Shifting the density of three strictly correlated dipoles on 6 sites of a triangular lattice

A finite lattice model has three dipoles, at most one per site. Along two unit vectors at 60°, the sites are A (3,0), B (1,1), C (2,1), D (3,1), E (0,2), F (2,2):

      A
   B C D
  E   F

The dipolar pair energy 200/r³ is rounded to w = 200, 38, 25, 11 at squared distances r² = 1, 3, 4, 7. For 0 ≤ x ≤ 0.7 the mean occupations are ρ = A 0.3 + x, B 0.6, C 1 − x, D 0.4, E x, F 0.7 − x. A plan is a mixture of configurations (lists of occupied sites) with these means, and V(x) is the least mean repulsion of any plan.

The pair energies are
   B   C   D   E   F
A 38 200 200  11  38
B    200  25 200  38
C        200  38 200
D             11 200
E                 25

Lower bounds. For a potential u on the sites, let c be the least of repulsion minus summed u over the 20 configurations. Averaging over a plan gives V(x) ≥ c + Σ u_i ρ_i(x), a line of slope u_A + u_E − u_C − u_F. Each u below is optimal at the stated x, and a configuration that attains c is in brackets.
1. At x = 0, u = (176, 176, 513, 338, 0, 351) has c = 438 − 1040 = −602 (ACF) and Σuρ = 1052.3 − 688x, so V ≥ 450.3 − 688x.
2. At x = 0.7, u = (162, 176, 176, 149, 135, 0) has c = 263 − 487 = −224 (ABD) and Σuρ = 389.8 + 121x, so V ≥ 165.8 + 121x.
3. Lines 1 and 2 cross at x ≈ 0.35, where u = (338, 176, 500, 338, 0, 189) has c = 263 − 852 = −589 (ABD) and Σuρ = 974.5 − 351x, so V ≥ 385.5 − 351x.
4. Lines 1 and 3 cross at x ≈ 0.19, where u = (176, 176, 500, 176, 0, 189) has c = 114 − 541 = −427 (ABF) and Σuρ = 861.1 − 513x, so V ≥ 434.1 − 513x.
5. Lines 2 and 3 cross at x ≈ 0.47, where u = (149, 298, 311, 149, 122, 0) has c = 263 − 596 = −333 (ABD) and Σuρ = 594.1 − 40x, so V ≥ 261.1 − 40x.
6. Lines 1 and 4 cross at x ≈ 0.09, where u = (176, 176, 500, 325, 0, 338) has c = 114 − 690 = −576 (ABF) and Σuρ = 1025 − 662x, so V ≥ 449 − 662x.
7. Lines 2 and 5 cross at x ≈ 0.59, where u = (162, 324, 324, 149, 135, 0) has c = 438 − 810 = −372 (ABC) and Σuρ = 626.6 − 27x, so V ≥ 254.6 − 27x.

Upper bounds. At both ends, and wherever the highest line changes, a plan attains it:
x = 0: 0.3 ACF + 0.3 BCD + 0.3 BCF + 0.1 CDF costs 0.3·438 + 0.3·425 + 0.3·438 + 0.1·600 = 450.3.
Lines 1 and 6, x = 1.3/26 = 0.05: 0.35 ACF + 0.3 BCD + 0.25 BCF + 0.05 BDF + 0.05 CDE costs 0.35·438 + 0.3·425 + 0.25·438 + 0.05·263 + 0.05·249 = 415.9.
Lines 6 and 4, x = 14.9/149 = 0.1: 0.3 ACF + 0.3 BCD + 0.2 BCF + 0.1 ABF + 0.1 CDE costs 0.3·438 + 0.3·425 + 0.2·438 + 0.1·114 + 0.1·249 = 382.8.
Lines 4 and 3, x = 48.6/162 = 0.3: 0.3 ABF + 0.3 BCD + 0.2 ACE + 0.1 ACF + 0.1 CDE costs 0.3·114 + 0.3·425 + 0.2·249 + 0.1·438 + 0.1·249 = 280.2.
Lines 3 and 5, x = 124.4/311 = 0.4: 0.3 ABF + 0.3 ACE + 0.2 BCD + 0.1 ABD + 0.1 CDE costs 0.3·114 + 0.3·249 + 0.2·425 + 0.1·263 + 0.1·249 = 245.1.
Lines 5 and 7, x = 6.5/13 = 0.5: 0.4 ACE + 0.2 ABD + 0.2 ABF + 0.1 BCD + 0.1 BDE costs 0.4·249 + 0.2·263 + 0.2·114 + 0.1·425 + 0.1·236 = 241.1.
Lines 7 and 2, x = 88.8/148 = 0.6: 0.4 ACE + 0.3 ABD + 0.1 ABE + 0.1 ABF + 0.1 BDE costs 0.4·249 + 0.3·263 + 0.1·249 + 0.1·114 + 0.1·236 = 238.4.
x = 0.7: 0.3 ABD + 0.3 ABE + 0.3 ACE + 0.1 ADE costs 0.3·263 + 0.3·249 + 0.3·249 + 0.1·222 = 250.5.
Mixing neighbouring plans attains it in between, so V is exact throughout. Its greatest sag below its end-to-end chord is 91.03, and relative to that the largest gap was 59% with 2 lines, 22% with 3 or 4 and 1.3% with 5 or 6.

At a kink two potentials are optimal, so their difference stops a combination of counts n from fluctuating:
x | slope | in every optimal plan
0.05 | −688 → −662 | n(ABE) = 1
0.1 | −662 → −513 | n(DF) = 1
0.3 | −513 → −351 | n(AD) = 1
0.4 | −351 → −40 | n(BE) = 1
0.5 | −40 → −27 | n(B) − n(DF) = 0
0.6 | −27 → 121 | n(BC) = 1
For any bias b between −351 and −40, V(x) − bx is least at x = 0.4.